Umbrella motion of bromoborane

Let x measure the pyramidal distortion at B in bromoborane (SMILES BBr), as mass-weighted distance from planarity along a relaxed path, in units of 0.51 √u Å. In cm⁻¹, on the whole line,

H = −64.8 d²/dx² + V, V = 3739x² − 53x⁴ + 7x⁶.

V was fitted to CCSD(T)/def2-TZVPP energies for |x| ≤ 1.3 (rms error under 0.5 cm⁻¹); the rounded numbers define H. Bound the lowest even and odd levels, E₀ and E₁, and their difference δ. All claims are about this model, not about experiment.

Bounds, including derived ones and any figure marked "at most", are rounded outwards (lower ones down, upper ones up). Widths, ratios and the percentage come from the printed numbers.

V has a single minimum, at x = 0, with harmonic quantum 984.5. A tangent to V as a function of x² is an oscillator that lies under it:

V ≈ −0.862 + 3638.91x² + (0.06 + 7x²)(x² − 3.79)².

Dropping the last term gives E₀ ≥ 484.73, from −0.862 + √(64.8·3638.91). That falls short of the best upper bound below by 1.4% of the zero-point energy, 491.6. The tangent at x² = 3.8 gives E₁ ≥ 1453.99, from −2.888 + 3√(64.8·3639.44).

Bazley and Fox keep part of what was dropped: R² ≥ RPR for any projector P. For that take

V = −659.016 + 3778.96x² + (22.6 + 7x²)(x² − 5.4)².

Its oscillator has states |n⟩ at −659.016 + 494.850(2n + 1), and R = x² − 5.4 has ⟨n|R|n⟩ = 0.06547(2n + 1) − 5.4 and ⟨n + 2|R|n⟩ = 0.06547√((n + 1)(n + 2)). The rest of V is 22.6R² + 7(xR)². With P on the first N states of a given parity (in the last square, on x times those), only finitely many levels move. For N = 1, R|0⟩ = −5.335|0⟩ + 0.09259|2⟩ and xR|1⟩ = −1.331|0⟩ − 1.812|2⟩ + 0.08208|4⟩, so the even block is

[491.4, 5.7, −0.8; 5.7, 1838.4, −1.0; −0.8, −1.0, 3794.7],

with lowest eigenvalue at least 491.3; the first unmoved even level is 5774. The smaller of the two bounds E₀, and is already above the tangent bound. Upper ends in the table are Ritz values in the same N + 2 states.

N | E₀ | E₁ | δ | width/final δ | time
1 | [491.35, 491.57] | [1472.80, 1473.44] | [981.23, 982.09] | 0.00088 | 9 ms
2 | [491.565869, 491.565881] | [1473.430937, 1473.430965] | [981.86505, 981.86510] | 5.1×10⁻⁸ | 9 ms
3 | [491.56588017, 491.56588058] | [1473.4309618, 1473.4309646] | [981.86508, 981.86509] | 1.0×10⁻⁸ | 8 ms
4 | [491.565880576, 491.565880577] | [1473.43096451, 1473.43096452] | [981.86508, 981.86509] | 1.0×10⁻⁸ | 9 ms

The two brackets separate at N = 1. At N = 2 the lower bound on E₀ is off by at most 1.2×10⁻⁵ and the upper one by at most 4.3×10⁻⁷. The last row also gives E₂ in [2452.8763, 2452.8764] and E₃ in [3430.1324, 3430.1325]. So the fundamental of bromoborane is 0.9973 times the harmonic one, and the next spacing, in [979.44533, 979.44544], is provably smaller than δ.

With the same V and other masses, and R chosen afresh for each:

change | kinetic coefficient | N | E₀ | δ | lower end/981.86508
D for H throughout | 39.8 | 4 | [385.352, 385.353] | [769.91, 769.92] | 0.784
T for H throughout | 31.3 | 4 | [341.774, 341.775] | [682.91, 682.92] | 0.696

Gaps and ratios use the printed bounds unless stated. Intermediate decimals and uncertified values are each rounded from full precision. The final bounds are the row N = 4, and the worked block is the row N = 1.